A Landau-level droplet of five spin-polarized fermions at L = 21 with inverse-square repulsion: bounds from smaller clusters

Five spin-polarized fermions in the plane are restricted to one Landau level, with orbitals of angular momentum 0, 1, 2, … and total angular momentum L = 21, which leaves 37 states. A pair of relative angular momentum m (odd) has the energy V_m = 1/m, which is 1/r² in the lowest level, scaled. Bound the least interaction energy E.

Bounds are rounded outwards (lower ones down, upper ones up), the certificate's constant down, and the first term of each S(x) up. Gaps come from the printed numbers.

The energy is Σ V_m n_m, where n_m ≥ 0 is the mean number of pairs with that m, so conditions on the n_m bound it from below. The m of the 10 pairs sum to 5/2 times the part of L that isn't in the centre of mass, so Σ m n_m ≤ 5·21/2 = 52.5, a mean m ≤ 21/4. The optimum, on the convex hull of V_m, is n₅ = 8.75 and n₇ = 1.25, with V₅ = 0.2 and V₇ = 1/7, so E ≥ 8.75·0.2 + 1.25·(1/7) → 1.92.

The guiding-centre structure factor at wave number √x is a mean square. Averaged over directions, that says S(x) = 2.5 exp(x/2) + Σ n_m L_m(x) ≥ 0, with Laguerre's L_m. With the first term rounded up, that optimum has S(0.6) ≈ 3.38 + 8.75·(−0.534) + 1.25·(−0.504) ≈ −1.9. Imposing it at 19 points up to x = 5 gives 2.44, at n₃ ≈ 5.62, n₅ ≈ 0.950 and n₉ ≈ 3.43 (rounded afterwards). The rounded certificate is V_m ≥ 0.5835 − 0.0472 m + 0.258 L_m(0.7) for m = 1, 3, …, 21, so E ≥ 10·0.5835 − 0.0472·52.5 − 0.258·3.55 ≥ 2.44.

Clusters give another bound. Let e_k(M) be the least energy of k particles with angular momentum M. Any k of the five have the same energy per pair as the whole, and a mean internal M ≤ 21(k − 1)/4, so the lower convex hull of e_k over all M ≤ 21 bounds that energy. Only M near the mean are listed, but the hull also takes in the others, bounded by diagonalization or by the hull for k − 1.
k = 3, mean M ≤ 21/2: for M = 6 to 15, e₃ ≥ 1.3, 1.3, 1.3, 0.7543, 0.7543, 0.7236, 0.55, 0.55, 0.5452, 0.4305. The hull rests on M = 9 and 12, so E ≥ (10/3)·[(1/2)·0.7543 + (1/2)·0.55] ≥ 2.17.
k = 4, mean M ≤ 63/4: for M = 11 to 20, e₄ ≥ 2.7362, 2.4621, 2.4107, 1.817, 1.817, 1.7725, 1.7541, 1.2795, 1.2795, 1.2419. The hull rests on M = 14 and 18, so E ≥ (10/6)·[(9/16)·1.817 + (7/16)·1.2795] ≥ 2.63.

From above, the best single configuration, in the orbitals 2, 3, 4, 5, 7, has n₁, n₃, …, n₁₅ ≈ 2.37, 1.91, 2.16, 1.92, 1.19, 0.45, 0, 0 and, from all its unrounded n_m, E ≤ 3.89. Diagonalization gives 1.36, 3.65, 1.76, 1.32, 1.05, 0.55, 0.24, 0.05 and E ≤ 3.31, with one unit of L in the centre of mass.
bound | largest matrix | E ≥ | gap/3.31 | time
pairs | 1 | 1.92 | 42% | –
pairs and S(x) | 1 | 2.44 | 26% | 3 ms
k = 3 | 19 | 2.17 | 34% | 10 ms
k = 4 | 47 | 2.63 | 21% | 10 ms

For L = 18 to 23, the best of these methods, rerun at each L, put E in [3.21, 3.79], [2.97, 3.79], [2.80, 3.31], [2.63, 3.31], [2.46, 2.99], [2.30, 2.99].